Contact forces on a line: energy bounds for AAAABC with masses 1 : 1 : 4

Particles on a continuous line, at zero total momentum, have H = Σpᵢ²/2mᵢ − Σgᵢⱼ δ(xᵢ − xⱼ), with ħ = 1, masses m_A = 1, m_B = 1 and m_C = 4, and couplings g_AA = 1, g_AB = 4, g_AC = 1 and g_BC = 1. Like particles are bosons. Bound the bottom E of the spectrum of AAAABC, and test its stability.

Bounds given as decimals are rounded outwards (lower ones down, upper ones up), and decimal values of ε down. Percentages come from the printed numbers.

Pairs. If the kinetic energy is shared out as Σaᵢⱼpᵢⱼ², with pᵢⱼ conjugate to xᵢ − xⱼ, each attractive pair contributes at least −g²/4a. With μ the reduced mass, the naive a = 1/(10μ) drops the pairs' overall motion, and Hall and Post's a = (mᵢ + mⱼ)/(2μΣm) does not. Their optimized version also mixes spectators' momenta into each pᵢⱼ (particles are numbered alphabetically). Percentages are gaps to the best upper bound, relative to its size.
The attractive pairs AA, AB, AC and BC get a = (1/5, 1/5, 1/8, 1/8) and E ≥ 6 × (−5/4) + 4 × (−20) + 4 × (−2) − 2 = −195/2 (175%), or a = (2/9, 2/9, 25/72, 25/72) and E ≥ 6 × (−9/8) + 4 × (−18) + 4 × (−18/25) − 18/25 = −1647/20 (133%). With p₁₂ = (p₁ − p₂)/2, p₁₅ = (p₁ − p₅)/2 − (11/64)(p₂ + p₃ + p₄) − (7/64)p₆, p₁₆ = (p₁ − p₆)/2 − (4/35)(p₂ + p₃ + p₄) − (2/35)p₅ and p₅₆ = (p₅ − p₆)/2 + (3/56)(p₁ + p₂ + p₃ + p₄), the shares can be a = (0.16945, 0.60160, 0.15627, 0.13521), rounded down, and E ≥ −43.70 (23%).

Orderings. Cut space into the orderings of the particles, and split each contact's g into shares y and y′ for the two orderings that meet there. In one ordering, give the particles numbers u that step up by y from left to right. Completing the squares |∂ᵢΨ + 2mᵢuᵢΨ|², with Σmu shifted to 0, absorbs those shares and leaves the energy ε = −2[Σmu² − (Σmu)²/Σm], so E ≥ min ε. One choice is y = g/2. Another is Barta's, 2mᵢuᵢ = −∂ᵢ ln ψ for ψ = exp(−Σκᵢⱼ|xᵢ − xⱼ|) with κ = μg, and then ε is ψ's local energy. Mirror images are counted together.
Here κ = 1/2 (AA), 2 (AB), 4/5 (AC) and 4/5 (BC).
ordering | ε for y = g/2 | 2mu from ψ | its ε
AAAABC | −47 | −43/10, −33/10, −23/10, −13/10, 36/5, 4 | −461/10
AAAACB | −11 | −43/10, −33/10, −23/10, −13/10, 12/5, 44/5 | −2881/50
AAABAC | −92 | −43/10, −33/10, −23/10, 16/5, 27/10, 4 | −281/10
AAABCA | −38 | −43/10, −33/10, −23/10, 16/5, 12/5, 43/10 | −1621/50
AAACAB | −20 | −43/10, −33/10, −23/10, 4/5, 3/10, 44/5 | −2809/50
AAACBA | −20 | −43/10, −33/10, −23/10, 4/5, 24/5, 43/10 | −1909/50
AABAAC | −81 | −43/10, −33/10, −4/5, 17/10, 27/10, 4 | −221/10
AABACA | −72 | −43/10, −33/10, −4/5, 17/10, 12/5, 43/10 | −1321/50
AABCAA | −29 | −43/10, −33/10, −4/5, 4/5, 33/10, 43/10 | −1489/50
AACAAB | −21 | −43/10, −33/10, −4/5, −7/10, 3/10, 44/5 | −2689/50
AACABA | −48 | −43/10, −33/10, −4/5, −7/10, 24/5, 43/10 | −1789/50
ABAAAC | −60 | −43/10, −24/5, 7/10, 17/10, 27/10, 4 | −281/10
ABAACA | −53 | −43/10, −24/5, 7/10, 17/10, 12/5, 43/10 | −1621/50
ACAAAB | −24 | −43/10, −12/5, −17/10, −7/10, 3/10, 44/5 | −2521/50
BAAAAC | −29 | −44/5, −3/10, 7/10, 17/10, 27/10, 4 | −461/10
Halving is limited by AAABAC, where u = (0, 1/2, 1, 3, 5, 11/2) and E ≥ −2[625/4 − (63/2)²/9] = −92 (160%). Barta's choice is limited by AAAACB, and gives E ≥ −2881/50 (63%).

Best shares. Maximizing min ε, with y + y′ ≥ g at each contact, is a convex problem, whose solution is rounded here. The last column compares its multipliers with the orderings' probabilities in the best one-term trial state, each rounded so that they add up to 1.
ordering | y | ε | probability
AAAABC | 0.5, 0.5, 0.5, 3.23, −1.83 | −36.00 | 0.050 / 0.052
AAAACB | 0.5, 0.5, 0.5, 0.85, 2.83 | −36.17 | 0.046 / 0.036
AAABAC | 0.5, 0.5, 2.31, 0.77, −0.8 | −36.12 | 0.056 / 0.072
AAABCA | 0.5, 0.5, 2.49, −0.68, 1.8 | −36.03 | 0.081 / 0.084
AAACAB | 0.5, 0.5, 1, 0.15, 3.15 | −36.08 | 0.061 / 0.044
AAACBA | 0.5, 0.5, 1.17, 1.68, 0.85 | −36.04 | 0.079 / 0.074
AABAAC | 0.5, 1.46, 1.69, 0.5, −0.67 | −36.23 | 0.058 / 0.079
AABACA | 0.5, 1.58, 1.51, −0.49, 1.67 | −36.26 | 0.085 / 0.093
AABCAA | 0.5, 1.69, 0.5, 1.49, 0.5 | −36.13 | 0.091 / 0.090
AACAAB | 0.5, 1.18, 0, 0.5, 3.21 | −36.06 | 0.067 / 0.049
AACABA | 0.5, 1.34, −0.17, 2.31, 0.79 | −36.10 | 0.087 / 0.081
ABAAAC | 0.62, 2.54, 0.5, 0.5, −0.52 | −36.07 | 0.055 / 0.071
ABAACA | 0.71, 2.42, 0.5, −0.34, 1.52 | −36.00 | 0.081 / 0.083
ACAAAB | 1.38, −0.18, 0.5, 0.5, 3.29 | −36.19 | 0.062 / 0.050
BAAAAC | 3.38, 0.5, 0.5, 0.5, −0.38 | −36.15 | 0.041 / 0.042
So E ≥ −36.26, and with six decimals in y, E ≥ −36.11 (2.0%, 0.1 s).

Upper bounds. The state exp(−Σ c × gap between neighbours) is continuous if each rate c depends only on the two groups that the gap separates, and an ordering then has weight Π1/c, as does its mirror image.
Barta's ψ has c = 43/10 (A|AAABC), 44/5 (B|AAAAC), 4 (C|AAAAB), 38/5 (AA|AABC), 91/10 (AB|AAAC), 67/10 (AC|AAAB), 56/5 (BC|AAAA), 99/10 (AAA|ABC) and 42/5 (AAB|AAC), and the weighted mean of its ε gives E ≤ −34.47. Rates (4.6, 7.7, 5.4, 8.1, 9, 7.9, 11, 10, 9.1) give −35.24, and a sum of six such terms gives −35.41 (13 s).

Result. The same method bounds the fragments, whose energies are the break-up thresholds. For the whole cluster, −36.11 ≤ E ≤ −35.41. The thresholds obey E(AAAAB) ≥ −27.70, E(AAABC) ≥ −23.45, E(AAAB) + E(AC) ≥ −18.07 and E(AABC) + E(AA) ≥ −13.63, and the rest are no lower than the last, so AAAABC is stable by at least 7.7.